Density-matrix conditions for a 10-site piece of the triangular lattice in the Hubbard model

The sites, with one orbital each, lie on a triangular grid:

         1
   2   3   4
 5   6   7   8
   9  10

The 18 nearest-neighbour bonds are 2–3–4, 5–6–7–8, 9–10, 1–3, 1–4, 2–5, 2–6, 3–6, 3–7, 4–7, 4–8, 5–9, 6–9, 6–10 and 7–10. The Hamiltonian is H = −t Σ hᵢⱼ + U Σ nᵢ↑nᵢ↓, where hᵢⱼ = Σσ (c†ᵢσ cⱼσ + h.c.) hops along a bond. Here t = 1 and U = 8, so energies are in units of t.

We bound E₀, the lowest energy of this finite lattice model with 10 electrons and any spin, by minimizing ⟨H⟩ under conditions that every two-electron density matrix obeys. The dual solutions are verified in interval arithmetic.

Bounds are rounded outwards (lower ones down, upper ones up, after a tiny safety margin that can shift even round values). Gaps, gains and their percentages come from the printed numbers.

The one-electron levels are −3.996, −2.286, −1.194, −0.295, −0.144, 1.145, 1.295, 1.430, 1.851 and 2.194, so 10 free electrons close a shell below a gap of 1.289. The best determinant found, which breaks spin symmetry with |n↑ − n↓| up to 0.96, gives E₀ ≤ −3.190 and a Lanczos vector of spin 0 over 63,504 determinants gives E₀ ≤ −4.158, a correlation energy of 0.968.

Averaged over spin rotations and the symmetry (1↔8, 2↔10, 3↔7, 5↔9), the one- and two-electron density matrices have 1358 distinct entries, which fix ⟨H⟩ and are tied by ⟨Σnᵢ⟩ = 10 and ⟨c†c(Σnᵢ − 10)⟩ = 0. Condition D asks for ⟨A†A⟩ ≥ 0 for every combination A of products cc, which gives blocks of 55 singlet and 45 triplet pairs. Alone, it lets all 45 electron pairs take the ground state of two electrons with the one-body terms divided by 9. That energy is at least −0.7805 for a singlet and −0.6981 for a triplet, so E₀ ≥ 45×(−0.7805) = −35.1225. This puts 8.77 electrons in one orbital.

Q does the same for c†c†, and G for c†c less a constant, with 100 charge and 100 spin operators. T1 and T2 ask for ⟨A†A + AA†⟩ ≥ 0 with A made of ccc or of c†cc, in which three-electron terms cancel. Here their terms lie on at most two sites or on one of the 37 connected triples. Symmetry splits the blocks further.

conditions | largest block | seconds | E₀ ≥ | gap/correlation energy
DQ | 31 | 1.1 | −8.788 | 478%
DG | 52 | 2.2 | −5.857 | 176%
DQG | 52 | 3.4 | −5.690 | 158%
DQG + T1 | 83 | 3.9 | −5.141 | 102%
DQG + T2 terms within a bond | 60 | 2.7 | −5.529 | 142%
DQG + T2 terms on any two sites | 144 | 3.9 | −5.031 | 90%
DQG + T1 + T2 | 255 | 16 | −4.723 | 58%

The optima found violate the missing conditions by these lowest eigenvalues, for A with a unit vector of coefficients over distinct products of spin orbitals.

optimum | Q (singlet, triplet) | G (charge, spin) | T1 (spin ½, 3/2) | T2 (spin ½, 3/2)
D | −3.7, −3.7 | −8.6, −35 | −3.6, −3.5 | −27, −28
DQ | imposed | −0.76, −0.94 | −0.19, −0.12 | −0.92, −0.96
DG | −0.064, −0.035 | imposed | −0.097, −0.042 | −0.16, −0.084
DQG | imposed | imposed | −0.11, −0.032 | −0.15, −0.081
DQG + T1 | imposed | imposed | imposed | −0.059, −0.060

A most violated T2 operator at the DQG optimum has 1%, 75% and 24% of its weight on one, two and three sites. Of the 0.967 that T1 and T2 gain together, T1 alone brings 57% and T2 within bonds 17%. Taking one block out of DQG lowers its unrounded bound by 0.385 for G's spin block, 0.149 for Q's singlets, 0.146 for D's singlets, 0.116 for G's charge block and 0.005 for Q's triplets, and by under 0.001 for D's triplets. Some of the uncertified optimal moments compare with the symmetry-averaged trial state's as follows.

moment | DQ | DQG | all five | trial state
⟨n₁⟩ | 1.011 | 1.010 | 1.004 | 0.998
⟨n₂⟩ | 1.000 | 1.004 | 1.002 | 1.001
⟨n₃⟩ | 0.997 | 0.995 | 0.995 | 0.999
⟨n₄⟩ | 0.996 | 0.997 | 0.998 | 1.006
⟨n₅⟩ | 1.008 | 1.006 | 1.000 | 0.993
⟨n₁↑n₁↓⟩ | 0.040 | 0.043 | 0.043 | 0.040
⟨n₂↑n₂↓⟩ | 0.036 | 0.048 | 0.052 | 0.042
⟨n₃↑n₃↓⟩ | 0.041 | 0.058 | 0.067 | 0.060
⟨n₄↑n₄↓⟩ | 0.038 | 0.052 | 0.058 | 0.055
⟨n₅↑n₅↓⟩ | 0.041 | 0.047 | 0.048 | 0.039
⟨h₁₃⟩ | 0.867 | 0.605 | 0.592 | 0.631
⟨h₁₄⟩ | 0.883 | 0.629 | 0.614 | 0.615
⟨h₂₃⟩ | 0.629 | 0.578 | 0.576 | 0.413
⟨h₂₅⟩ | 0.768 | 0.578 | 0.604 | 0.652
⟨h₂₆⟩ | 0.713 | 0.517 | 0.429 | 0.311
⟨S₁·S₃⟩ | −0.739 | −0.248 | −0.278 | −0.349
⟨S₁·S₄⟩ | −0.765 | −0.299 | −0.309 | −0.338
⟨S₂·S₃⟩ | −0.370 | −0.194 | −0.241 | −0.193
⟨S₂·S₅⟩ | −0.564 | −0.227 | −0.321 | −0.456
natural occupation 4 | 1.682 | 1.358 | 1.301 | 1.265
natural occupation 5 | 1.673 | 1.350 | 1.234 | 1.242
natural occupation 6 | 0.301 | 0.589 | 0.630 | 0.680
natural occupation 7 | 0.265 | 0.530 | 0.543 | 0.595

As U varies, the first three rungs give these lower bounds.

U | best determinant | trial spin | E₀ ≤ | DQ | DG | DQG | last gap/correlation energy
−4 | −27.040 | 0 | −28.420 | −180.001 | −29.169 | −29.045 | 45%
1 | −13.282 | 0 | −13.413 | −13.892 | −13.487 | −13.474 | 47%
2 | −10.748 | 0 | −11.268 | −12.595 | −11.567 | −11.516 | 48%
4 | −6.129 | 0 | −7.789 | −10.846 | −8.819 | −8.679 | 54%
8 | −3.190 | 0 | −4.158 | −8.788 | −5.857 | −5.690 | 158%
16 | −1.619 | 0 | −2.176 | −6.623 | −3.423 | −3.310 | 204%